Extinction rate of a population with infection, hopping and triplet annihilation

Each site of an infinite chain is empty (0) or holds a particle (1). Strings of adjacent sites change as follows:
1 → 0 at rate 1
10 → 11 and 01 → 11 at rate 0.25 each
10 → 01 and 01 → 10 at rate 0.5 each
111 → 000 at rate 1
Bound the gap α above the empty state: the supremum of the rates at which the mean particle number decays exponentially from every finite start.

Bounds are rounded outwards (lower ones down, upper ones up). Percentages come from the printed bounds.

Let [w] count the occurrences of a pattern w, with * for any site, and let a prime denote the expected rate of change. Empty sites can be eliminated, as in [10] = [1] − [11]. Then
[1]′ = −0.5[1] − 0.5[11] − 3[111]
[11]′ = 0.5[1] − 3.5[11] + 1.5[1*1] − 2.5[111] − 2[1111]
[1*1]′ = 1.5[11] − 4[1*1] − 1.5[111] + 1.5[1**1] − 0.25[1*11] − 0.25[11*1] − 2[1111] − [1*111] − [111*1]
[111]′ = 0.5[11] + 0.5[1*1] − 6[111] + 0.75[1*11] + 0.75[11*1] − 2.5[1111] − 2[11111]

Lower bounds. These equations need not close. It is enough to find a combination F, at least a multiple of the particle number, with F′ ≤ −γF in every finite configuration; then α ≥ γ.
- F = [1] has F′ = −0.5[1] − 0.5[11] − 3[111]. On the configurations 1, 11, 101, 111, 1001, 1011, 1101, 1111, −F′/F is 0.50, 0.75, 0.50, 1.83, 0.50, 0.67, 0.67, 2.38. In general −F′ − 0.5F = 0.5[11] + 3[111] ≥ 0, so α ≥ 0.5.
- F = 6[1] − [11] = 5[1] + [01] has F′ = −3.5[1] + 0.5[11] − 1.5[1*1] − 15.5[111] + 2[1111]. On the configurations 1, 11, 101, 111, 1001, 1011, 1101, 1111, −F′/F is 0.58, 0.59, 0.71, 1.66, 0.58, 0.68, 0.68, 2.12. In general −F′ − 0.58F = 0.02[1] + 0.08[11] + 1.5[101] + 15[111] + 2[0111] ≥ 0, so α ≥ 0.58.
- F = 15[1] − 4[11] − 2[1*1] − 2[111] = 7[1] + 6[01] + 2[001] + 4[011] has F′ = −9.5[1] + 2.5[11] + [1*1] − 20[111] − 3[1**1] − [1*11] − [11*1] + 17[1111] + 2[1*111] + 2[111*1] + 4[11111]. On the configurations 1, 11, 101, 111, 1001, 1011, 1101, 1111, −F′/F is 0.63, 0.63, 0.64, 1.29, 0.73, 0.74, 0.74, 1.41. In general −F′ − 0.63F = 0.05[1] + 0.02[11] + 0.26[101] + 1.52[111] + 18[0111] + 3[1001] + 4[1011] + 2[1101] + 2[00111] + 2[01101] + 8[01111] ≥ 0, so α ≥ 0.63.

Upper bounds. Ending the process once its particles span more than 3 sites only speeds the decay. The shapes 1, 11, 101, 111 then have the generator G = [[−1.5,0.5,0,0], [2,−3.5,1,0.5], [2,1,−5,0.5], [0,2,1,−5.5]]. The vector f = (31, 38, 27, 22) has −Gf = (27.5, 33, 24, 18) ≤ 0.889f, so α ≤ 0.889. Widths 2, 4, 6, 9, 12 with f optimized give 1.09, 0.786, 0.714, 0.6907, 0.68724 (the last in 5 s).

An F with F′ ≥ −γF likewise gives α ≤ γ. Linear programs over the patterns up to each length, verified in integers, give:
length | α ≥ | α ≤ | seconds
1 | 0.500 | 4.00 | 0.2
2 | 0.585 | 1.60 | 0.2
3 | 0.636 | 1.03 | 0.2
4 | 0.674 | 0.823 | 0.3
5 | 0.6829 | 0.744 | 0.4
6 | 0.6857 | 0.714 | 0.8
8 | 0.68660 | 0.6933 | 16

So 0.68660 ≤ α ≤ 0.68724, a width of 0.093% of the upper bound. Counts of single sites reach 73% of the upper bound.